Ground-state energy in 10 dimensions of matter with the softened repulsion 1/(r² + 1)^(11/2)

Identical classical particles lie in 10 dimensions at mean density 1, with the pair energy v(r) = 1/(r² + 1)^(11/2). Bound e₀, the infimum of the energy per particle e over all periodic configurations, with any cell and any number of particles in it.

Bounds are rounded outwards (lower ones down, upper ones up). Gaps come from the printed bounds.

The potential is a mixture of Gaussians, v = ∫ exp(−τr²) dμ with dμ = τ^(9/2) exp(−τ) dτ/Γ(11/2). Each is positive and has a positive transform, so it contributes at least the larger of 0 and [(π/τ)⁵ − 1]/2. So split v at τ = π into the narrow part s and the wide part w, with ŵ(k) = ∫₀^π (π/τ)⁵ exp(−π²k²/τ) dμ. Poisson summation gives
e = b + ½ Σ n s(r) + ½ Σ m ŵ(k),
where n is the mean number of partners at distance r, m ≥ 0 is the Bragg intensity at |k| > 0 (1 for each reciprocal vector of a lattice), and transforms use exp(−2πik·x). Both sums are nonnegative, as in Onsager's argument, so e₀ ≥ b = [ŵ(0) − w(0)]/2 ≈ (10.236263 − 0.146183)/2, which rounds down to 5.045040.

Crystals, with both sums taken over all shells and their tails bounded:
crystal | first two r (n) | ½ Σ n s | first two k (m) | ½ Σ m ŵ | e, at most
D₁₀⁺ | 1.414 (180), 1.581 (512) | 0.0203148 | 1.414 (180), 1.581 (512) | 0.0214155 | 5.08678
D₁₀* | 1.072 (20), 1.516 (180) | 0.04753 | 1.32 (180), 1.866 (3380) | 0.03958 | 5.13215
D₁₀ | 1.32 (180), 1.866 (3380) | 0.03701 | 1.072 (20), 1.516 (180) | 0.05273 | 5.13478
A₁₀* | 1.075 (22), 1.442 (110) | 0.05196 | 1.254 (110), 1.774 (1980) | 0.04697 | 5.14397
A₁₀ | 1.254 (110), 1.774 (1980) | 0.04356 | 1.075 (22), 1.442 (110) | 0.05759 | 5.14619
ℤ¹⁰ | 1 (20), 1.414 (180) | 0.087233 | 1 (20), 1.414 (180) | 0.098743 | 5.23102

The sums can't both be small. For any radial Schwartz function g, Σ n g(r) − Σ m ĝ(k) = ĝ(0) − g(0), so g ≤ s and ĝ ≥ −ŵ give Cohn and Kumar's bound e₀ ≥ b + [ĝ(0) − g(0)]/2. One shell, the same in r and k, satisfies this identity for every cubic in x = πr² times e⁻ˣ if 2x² − 21x + 42 = 0 and n = m = eˣ/((2/5)x − 1). The larger root is x = 7.812, so r = 1.5769 and n = 1162. A cubic can thus gain at most (1162/2)(2.610×10⁻⁵ + 2.727×10⁻⁵), which rounds up to 0.0311. With x = πr² and y = πk², the transform takes x, x², x³ times e⁻ˣ to 5 − y, 30 − 12y + y², 210 − 126y + 21y² − y³ times e⁻ʸ. So
g = (−0.0328 + 0.00171x + 0.00523x² − 0.000494x³) e⁻ˣ has
ĝ = (0.02891 − 0.002226y − 0.005144y² + 0.000494y³) e⁻ʸ.
Interval arithmetic proves both inequalities for this pair, which gains 0.030855: e₀ ≥ 5.075.

Optimized polynomials, verified in the same way. Gaps are relative to the correlation energy, 0.09451, by which the upper bound undercuts the 5.18129 of uncorrelated particles. The shells (uncertified) are the first with a weight over 0.001 in the relaxed optimum, the cheapest n, m ≥ 0 that obey Poisson's formula to that degree. No configuration need have them.
degree | r (n) | k (m) | lower bound | gap | seconds
3 | 1.577 (1162) | 1.577 (1162) | 5.0760 | 11% | 0.06
7 | 1.521 (723), 2.152 (1.64×10⁴) | 1.521 (723), 2.152 (1.64×10⁴) | 5.08127 | 5.8% | 0.08
11 | 1.509 (649), 2.086 (10338) | 1.509 (649), 2.086 (10338) | 5.08237 | 4.7% | 0.1
19 | 1.505 (626), 2.062 (8640) | 1.505 (626), 2.062 (8640) | 5.08272 | 4.3% | 0.1
31 | 1.505 (624), 2.06 (8465) | 1.505 (624), 2.06 (8465) | 5.08274 | 4.3% | 0.2
So 5.08274 ≤ e₀ ≤ 5.08678.

On the D₁₀⁺ crystal, the slack n (s − g)/2 or m (ŵ + ĝ)/2 of the last g is shared as 31.4% at r = 1.414, 14.0% at r = 1.581, 2.1% at r = 2, 32.5% at k = 1.414, 14.3% at k = 1.581, 2.1% at k = 2 and 3.6% farther out.